Anisotropic chiral Rabi model with a Kerr term: which of two sectors lies lower

A doublet (σz = ±1, σ₊ = σ₋† = |↑⟩⟨↓|) couples to untruncated oscillators a and b. In units of a's quantum,
H = a†a + 1.5b†b + 0.1σz + 0.5a†²a² + 0.6(aσ₊ + a†σ₋) + 0.4(b†σ₊ + bσ₋).
E₁ is the lowest energy among the states that H connects to |0,0,↓⟩ (no quanta in a, none in b), and E₂ the same for |0,1,↓⟩. Enclose E₂ − E₁.

Bounds are rounded outwards (lower ones down, upper ones up), and pivots are rounded down. Gaps come from the printed numbers.

First sector. aσ₊ annihilates |0,0,↓⟩, and b†σ₊ and a†σ₋ alternately generate |0,0,↓⟩, |0,1,↑⟩, |1,1,↓⟩, |1,2,↑⟩, |2,2,↓⟩, …. In this chain d(n) = ⟨n|H|n⟩ and β(n) = ⟨n−1|H|n⟩², counting sites from 0.
|j,j,↓⟩: d(2j) = j + 1.5j − 0.1 + 0.5j(j−1) = 0.5j² + 2j − 0.1, β(2j) = 0.36j.
|j,j+1,↑⟩: d(2j+1) = j + 1.5(j+1) + 0.1 + 0.5j(j−1) = 0.5j² + 2j + 1.6, β(2j+1) = 0.16(j+1).
Thus d = −0.1, 1.6, 2.4, 4.1, 5.9, 7.6, 10.4, 12.1, … and β = 0, 0.16, 0.36, 0.32, 0.72, 0.48, 1.08, 0.64, ….

Second sector. aσ₊ annihilates |0,1,↓⟩, and b†σ₊ and a†σ₋ alternately generate |0,1,↓⟩, |0,2,↑⟩, |1,2,↓⟩, |1,3,↑⟩, |2,3,↓⟩, ….
|j,j+1,↓⟩: d(2j) = j + 1.5(j+1) − 0.1 + 0.5j(j−1) = 0.5j² + 2j + 1.4, β(2j) = 0.36j.
|j,j+2,↑⟩: d(2j+1) = j + 1.5(j+2) + 0.1 + 0.5j(j−1) = 0.5j² + 2j + 3.1, β(2j+1) = 0.16(j+2).
Thus d = 1.4, 3.1, 3.9, 5.6, 7.4, 9.1, 11.9, 13.6, … and β = 0, 0.32, 0.36, 0.48, 0.72, 0.64, 1.08, 0.8, ….

In the first sector, ψ = (20, −5, 1) has Σψ² = 426 and Σdψ² = −40 + 40 + 2.4 = 2.4, and the links subtract 2(100√0.16 + 5√0.36) ≥ 86, so ⟨H⟩ ≤ (2.4 − 86)/426 ≤ −0.196. For any weight q > 0, a link can lower the energy by at most qψ(n)² + (β/q)ψ(n−1)², by a completed square. So H ≥ diag R, with R(n) = d(n) − q(n) − β(n+1)/q(n+1) and q(0) = 0. In the second sector, q(2j) = 2.5j and q(2j+1) = 1.25(j+2) give
R(2j) = 0.5j² + 2j + 1.4 − 2.5j − 0.128 = 0.5j² − 0.5j + 1.272,
R(2j+1) = 0.5j² + 2j + 3.1 − 1.25(j+2) − 0.144 = 0.5j² + 0.75j + 0.456.
Beyond site 3, R(n) ≥ R(4) = 2.272 ≥ x = 1.215, so there the pivots of H − x, eliminated inwards by p(n) = d(n) − x − β(n+1)/p(n+1), are at least q(n). From q(4) = 5, rounding down:
p(3): 4.385 − 0.72/5 → 4.241
p(2): 2.685 − 0.48/4.241 → 2.571
p(1): 1.885 − 0.36/2.571 → 1.744
p(0): 0.185 − 0.32/1.744 → 0.001
All are positive, so E₂ ≥ 1.215 > −0.196 ≥ E₁.

Conversely, for E₂, ψ = (50, −16, 4, −1) has Σψ² = 2773 and Σdψ² = 3500 + 793.6 + 62.4 + 5.6 = 4361.6, and the links subtract 2(800√0.32 + 64√0.36 + 4√0.48) ≥ 987.4, so ⟨H⟩ ≤ (4361.6 − 987.4)/2773 ≤ 1.217. For E₁, q(2j) = 2j and q(2j+1) = 2(j+1) give
R(2j) = 0.5j² + 2j − 0.1 − 2j − 0.08 = 0.5j² − 0.18,
R(2j+1) = 0.5j² + 2j + 1.6 − 2(j+1) − 0.18 = 0.5j² − 0.58.
Beyond site 3, R(n) ≥ R(5) = 1.42 ≥ x = −0.198, and from q(4) = 4:
p(3): 4.298 − 0.72/4 → 4.118
p(2): 2.598 − 0.32/4.118 → 2.52
p(1): 1.798 − 0.36/2.52 → 1.655
p(0): 0.098 − 0.16/1.655 → 0.001
Hence 1.411 ≤ E₂ − E₁ ≤ 1.217 + 0.198 = 1.415.

With more digits, and the two gaps' sum relative to the splitting of about 1.41:
last site kept | E₁ | E₂ | both gaps/splitting | decided | time
1 | [−0.1989, −0.1894] | [1.216, 1.229] | 0.016 | yes | 7 ms
2 | [−0.19676, −0.19650] | [1.21638, 1.21702] | 6.4e-4 | yes | 7 ms
3 | [−0.196746, −0.196734] | [1.216459, 1.216479] | 2.3e-5 | yes | 6 ms
So 1.413193 ≤ E₂ − E₁ ≤ 1.413225 from the last row, against 1.5 without the coupling. The last row's upper states have ⟨a†a⟩ ≈ 0.00317, ⟨b†b⟩ ≈ 0.0583 and ⟨σz⟩ ≈ −0.890, against ⟨a†a⟩ ≈ 0.00528, ⟨b†b⟩ ≈ 1.10 and ⟨σz⟩ ≈ −0.810 (uncertified).

With the couplings scaled by λ:
λ | E₂ − E₁
0.25 | [1.49, 1.50]
0.5 | [1.47, 1.48]
0.75 | [1.44, 1.45]
1 | [1.41, 1.42]
1.25 | [1.37, 1.38]
1.5 | [1.32, 1.33]
2 | [1.22, 1.23]